Keeping one direction of a positive remainder for a Coulomb-plus-quadratic potential in two dimensions

(a) A particle in two dimensions has H = −∇² + V with V = 9r² − 4/r (ħ²/2m = 1). E₀ is its lowest energy. Compare V with a solvable potential, then improve that bound by the Cauchy–Schwarz inequality.
(b) E₀ is its lowest energy with angular momentum ℓ = 1. The rest is as in (a).
(c) E₀ is its lowest energy with angular momentum ℓ = 3. The rest is as in (a).

Bounds are rounded outwards (lower ones down, upper ones up). Percentages come from the rounded numbers as printed.

(a) The ground state has no node, so work among radial states. Here ∇²ψ = ψ″ + ψ′/r, with weight r.

With the Coulomb potential V₀ = −4/r, H₀ has levels eₙ = −16/(2n + 1)². It has φ = e^(−4r) at energy e₀ = −16 and a gap Δ = 128/9 above it. The remainder P = V − V₀ is nonnegative,
  V − V₀ = 9r² ≥ 0
and dropping it gives E₀ ≥ −16.

Keep instead P ≥ |Pφ⟩⟨Pφ|/⟨P⟩ and H₀ ≥ e₀ + Δ(1 − |φ⟩⟨φ|). Their sum exceeds e₀ by at least the lower eigenvalue δ of a 2 × 2 matrix on the span of φ and Pφ, with trace Δ + ⟨P²⟩/⟨P⟩ and determinant Δ⟨P⟩. Averaging over the normalized φ², ⟨rⁿ⁺¹⟩/⟨rⁿ⟩ = (n + 2)/8, so ⟨r²⟩ = 3/32 and ⟨r⁴⟩ = 15/512. Then
  ⟨P⟩ = ⟨9r²⟩ = 27/32
  ⟨P²⟩ = ⟨81r⁴⟩ = 1215/512
  trace = 128/9 + (1215/512)/(27/32) = 2453/144 and determinant = 12
so E₀ ≥ −16 + δ = −16 + 2453/288 − √((2453/288)² − 12) > −15.264. From above, φ itself gives E₀ ≤ −16 + 27/32 = −485/32 < −15.156.

Take ψ = (1 + r)φ with φ = e^(−5r), so that ψ′/φ = −5r − 4. Averaging over the normalized φ², ⟨rⁿ⁺¹⟩/⟨rⁿ⟩ = (n + 2)/10, so ⟨1/r⟩ = 10, ⟨r⟩ = 1/5, ⟨r²⟩ = 3/50, ⟨r³⟩ = 3/125 and ⟨r⁴⟩ = 3/250. Then
  norm = ⟨r² + 2r + 1⟩ = 3/50 + 2/5 + 1 = 73/50
  kinetic = ⟨25r² + 40r + 16⟩ = 3/2 + 8 + 16 = 51/2
  potential = ⟨9r⁴ + 18r³ + 9r² − 4r − 8 − 4/r⟩ = 27/250 + 54/125 + 27/50 − 4/5 − 8 − 40 = −1193/25
and E₀ ≤ (51/2 − 1193/25)/(73/50) = −1111/73 < −15.219.

So −15.264 ≤ E₀ ≤ −15.219, a gap of 0.26% of the kinetic energy (17.4). Numerically (uncertified) E₀ ≈ −15.2268. On the same scale the lower bounds −16.000 and −15.264 miss it by 4.4% and 0.21%, and the upper bounds −15.156 and −15.219 by 0.41% and 0.045%. The projection recovers 95% of what dropping P lost.

(b) Writing ψ = re^(iθ)f(r) makes f a radial function in 4 dimensions, with ∇²f = f″ + 3f′/r and weight r³.

With the Coulomb potential V₀ = −9/r, H₀ has levels eₙ = −81/(2n + 3)². It has φ = e^(−3r) at energy e₀ = −9 and a gap Δ = 144/25 above it. The remainder P = V − V₀ − 34/3 is nonnegative,
  r(V − V₀ − 34/3) = 9r³ − 34r/3 + 5 = (r − 2/3)²(9r + 11) + (r − 1/3)² ≥ 0
and dropping it gives E₀ ≥ −9 + 34/3 = 7/3.

Averaging over the normalized φ², ⟨rⁿ⁺¹⟩/⟨rⁿ⟩ = (n + 4)/6, so ⟨1/r²⟩ = 6, ⟨1/r⟩ = 2, ⟨r⟩ = 2/3, ⟨r²⟩ = 5/9 and ⟨r⁴⟩ = 35/54. Then
  ⟨P⟩ = ⟨9r² − 34/3 + 5/r⟩ = 5 − 34/3 + 10 = 11/3
  ⟨P²⟩ = ⟨81r⁴ − 204r² + 90r + 1156/9 − 340/(3r) + 25/r²⟩ = 105/2 − 340/3 + 60 + 1156/9 − 680/3 + 150 = 917/18
  trace = 144/25 + (917/18)/(11/3) = 32429/1650 and determinant = 528/25
so E₀ ≥ 7/3 + δ = 7/3 + 32429/3300 − √((32429/3300)² − 528/25) > 3.47. From above, φ itself gives E₀ ≤ 7/3 + 11/3 = 6.

The state f = e^(−a²r²/2) has ⟨rⁿ⁺²⟩/⟨rⁿ⟩ = (n + 4)/(2a²) and ⟨r⟩ = 3√π/(4a), and kinetic energy 2a². So ⟨H⟩ = 2a² + 18/a² − 2√π·a, which has a minimum near a = 2.00, and a = 2 gives E₀ ≤ 8 + 9/2 − 4√π = 25/2 − 4√π < 5.42.

So 3.47 ≤ E₀ ≤ 5.42, a gap of 24% of the kinetic energy (8.21). Numerically (uncertified) E₀ ≈ 5.255. On the same scale the lower bounds 2.33 and 3.47 miss it by 36% and 22%, and the upper bounds 6.00 and 5.42 by 9.1% and 2.0%. The projection recovers 39% of what dropping P lost.

(c) Writing ψ = r³e^(3iθ)f(r) makes f a radial function in 8 dimensions, with ∇²f = f″ + 7f′/r and weight r⁷.

With the Coulomb potential V₀ = −21/r, H₀ has levels eₙ = −441/(2n + 7)². It has φ = e^(−3r) at energy e₀ = −9 and a gap Δ = 32/9 above it. The remainder P = V − V₀ − 25 is nonnegative,
  r(V − V₀ − 25) = 9r³ − 25r + 17 = (r − 1)²(9r + 17) + r² ≥ 0
and dropping it gives E₀ ≥ −9 + 25 = 16.

Averaging over the normalized φ², ⟨rⁿ⁺¹⟩/⟨rⁿ⟩ = (n + 8)/6, so ⟨1/r²⟩ = 6/7, ⟨1/r⟩ = 6/7, ⟨r⟩ = 4/3, ⟨r²⟩ = 2 and ⟨r⁴⟩ = 55/9. Then
  ⟨P⟩ = ⟨9r² − 25 + 17/r⟩ = 18 − 25 + 102/7 = 53/7
  ⟨P²⟩ = ⟨81r⁴ − 450r² + 306r + 625 − 850/r + 289/r²⟩ = 495 − 900 + 408 + 625 − 5100/7 + 1734/7 = 1030/7
  trace = 32/9 + (1030/7)/(53/7) = 10966/477 and determinant = 1696/63
so E₀ ≥ 16 + δ = 16 + 5483/477 − √((5483/477)² − 1696/63) > 17.2. From above, φ itself gives E₀ ≤ 16 + 53/7 = 165/7 < 23.6.

The state f = e^(−a²r²/2) has ⟨rⁿ⁺²⟩/⟨rⁿ⟩ = (n + 8)/(2a²) and ⟨r⟩ = 35√π/(32a), and kinetic energy 4a². So ⟨H⟩ = 4a² + 36/a² − 5√π·a/4, which has a minimum near a = 1.81, and a = 2 gives E₀ ≤ 16 + 9 − 5√π/2 = 25 − 5√π/2 < 20.6.

So 17.2 ≤ E₀ ≤ 20.6, a gap of 26% of the kinetic energy (13.1). Numerically (uncertified) E₀ ≈ 20.07. On the same scale the lower bounds 16.0 and 17.2 miss it by 31% and 22%, and the upper bounds 23.6 and 20.6 by 27% and 4.0%. The projection recovers 29% of what dropping P lost. Temple's inequality can't use this φ and this gap, because ⟨P⟩ ≥ Δ.